Weighted clusters for the SU(4) Heisenberg model on the kagome lattice

SU(4) spins, each with four colours, sit on the infinite kagome lattice (3.6.3.6). Its 2D cell has three sites (A1 to A3), and A2(0,1) is A2 shifted by (0,1) cells. Each cell's six bonds are equivalent, with J = 1: A1–A2, A1–A2(0,1), A1–A3, A1–A3(−1,1), A2–A3, A2–A3(−1,0).
H = Σ J Pᵢⱼ counts each bond once. Pᵢⱼ swaps two sites' colours. Bound the ground-state energy per site, e.

Bounds are rounded outwards (lower ones down, upper ones up), and a tiny safety margin can shift even round values. Unless stated otherwise, gaps and percentages come from the printed numbers.

Let p be the mean of ⟨P⟩ over the bonds. Then e = 2p. The contents of Young diagrams with at most four rows show 4p ≥ −3 on a four-arm star (A1, A2, A3, A2(0,1), A3(−1,1)). Multiplying by 0.5 gives e ≥ −1.5000.

Any state bounds e from above. These repeat a unit along the given cell vectors, perhaps with commuting or disjoint gates on top, so that interval arithmetic can evaluate them on the infinite lattice.
optimized unit | repeated by | e ≤
three unentangled spins | (1,0) (0,1) | 10⁻⁶
three 7-site clusters | (2,−3) (1,2) | −0.8570
three 7-site clusters joined by five 2-site gates | (2,−3) (1,2) | −0.8802

For Anderson's cluster bound, spread one cell's total coupling, 6 for p, over the matching terms in a cluster, to make an operator W. Averaged over its symmetry copies, ⟨W⟩ = 3e in the ground state, so e ≥ λ/3 for its lowest eigenvalue λ. The weights can be tuned, and other terms added with weights that cancel over equivalent places, since neither changes that average. These are five of 33 clusters tried with tuned weights, each the best trade-off of bound and simplicity in its size range, except II, picked as a weaker contrast:
I, A1 with its four neighbours: A1, A2, A3, A2(0,1), A3(−1,1)
II, a hexagon: A1, A3, A2(1,0), A1(1,0), A3(0,1), A2(0,1)
III, a triangle with four of its six neighbours: A1, A2, A3, A1(1,−1), A3(−1,1), A2(1,0), A2(0,1)
IV, A1 with its four neighbours and three further sites: A1, A2, A3, A2(0,1), A3(−1,1), A2(−1,1), A1(−1,1), A3(−1,0)
V, A1 with its four neighbours and five further sites: A1, A2, A3, A2(0,1), A3(−1,1), A2(−1,1), A1(−1,1), A2(1,0), A1(1,−1), A3(−1,0)

The table has certified lower bounds on e, with the number of free weights in brackets. The gap is from a row's best bound to the best trial state's energy, relative to 1.3802, that state's depth below the infinite-temperature energy 0.5.
cluster | sites | bonds | equal weights | tuned weights | added pair terms | added three-site terms | gap | seconds
I | 5 | 6 | −1.6667 | −1.5001 (1) | none free | none free | 45% | 0.2
II | 6 | 6 | −1.5352 | none free | none free | none free | 47% | 0.1
III | 7 | 9 | −1.5917 | −1.3182 (4) | −1.3070 (6) | −1.2965 (12) | 30% | 0.7
IV | 8 | 10 | −1.6066 | −1.3171 (9) | −1.2963 (22) | −1.2820 (60) | 29% | 2
V | 10 | 13 | −1.4929 | −1.2697 (12) | −1.2550 (36) | not run | 27% | 11
On V, tuned weights close 36% of the gap from −1.4929 and added pair terms 2.4%. The 5 sites of I beat the 6 of II by 0.0351.

Number the sites of V from 1 to 10. Each row's terms share its weight evenly.
for | terms | equal weight | mean in a ground state of that W | tuned weight
p | 1–2 | 6/13 | −0.731 | 0.668
p | 1–3 | 6/13 | −0.435 | 1.278
p | 1–4 | 6/13 | −0.671 | 0.602
p | 1–5 | 6/13 | −0.309 | 1.078
p | 2–3 | 6/13 | −0.499 | 0.424
p | 2–10 | 6/13 | −0.834 | 0.38
p | 3–8 | 6/13 | −0.802 | 0.547
p | 3–9 | 6/13 | −0.802 | 0.547
p | 4–5 | 6/13 | −0.906 | 0.026
p | 5–6 | 6/13 | −0.858 | 0.256
p | 5–7 | 6/13 | −0.858 | 0.256
p | 6–7 | 6/13 | −1.000 | −0.022
p | 8–9 | 6/13 | −1.000 | −0.04
Equal weights let p be −1.000 on 8–9 but −0.309 on the equivalent 1–5. Tuning gives these two terms the weights −0.040 and 1.1, and both means become −0.635 in a mixture of the tuned W's lowest states. For the Young diagrams [3,3,2,2], [4,2,2,2], [5,2,2,1], [4,3,2,1], [3,3,3,1], W's lowest levels are −3.8092, −3.8091, −3.8083, −3.7923, −3.7899, and no other sector goes below the least of them. With these rounded weights, interval Cholesky factorization proves W ≥ −3.8093, so e ≥ −1.2698. The table's −1.2697 comes from a separate certificate, with the weights tuned to seven decimals.

That optimum still tells apart operators that the lattice makes equivalent. Added terms equalize the sets (a), (b) and (c) in turn, each the best of up to four tried, using 19 of the 24 further free weights.
set | added terms | mean just before its turn | weight
(a) | P on 1–7 | 0.191 | 0.023
(a) | P on 1–9 | 0.173 | 0.087
(a) | P on 2–4 | −0.032 | −0.05
(a) | P on 2–8 | 0.056 | −0.033
(a) | P on 3–5 | 0.137 | 0.049
(a) | P on 3–10 | 0.127 | 0.001
(a) | P on 4–6 | −0.139 | −0.077
(b) | P on 1–6 | 0.193 | 0.025
(b) | P on 1–8 | 0.176 | 0.082
(b) | P on 1–10 | 0.136 | 0.038
(b) | P on 2–5 | 0.089 | −0.011
(b) | P on 2–9 | 0.019 | −0.036
(b) | P on 3–4 | 0.109 | −0.015
(b) | P on 4–7 | −0.282 | −0.072
(b) | P on 6–10 | 0.270 | −0.011
(c) | P on 2–7 | 0.262 | −0.001
(c) | P on 3–6 | 0.241 | −0.008
(c) | P on 4–9 | 0.316 | −0.001
(c) | P on 4–10 | 0.433 | 0.024
(c) | P on 5–8 | 0.302 | 0.003
(c) | P on 7–10 | −0.022 | −0.022
(c) | P on 9–10 | 0.429 | 0.005
The 13 earlier weights are now 0.746, 1.02, 0.651, 1.009, 0.464, 0.318, 0.471, 0.474, 0.232, 0.352, 0.354, −0.054, −0.037. With this rounding, W ≥ −3.7686, so e ≥ −1.2562, a gain of 0.0136. With unrounded weights, the three steps bring 34%, 53% and 13% of the gain. The table's −1.2550 comes from a separate certificate, with all 36 free weights tuned to seven decimals.

The best lower bound is the table's entry for V with added pair terms, whose certificate isn't printed. So −1.2550 ≤ e ≤ −0.8802, which is 0.8802 to 1.2550 below the unentangled state's 0.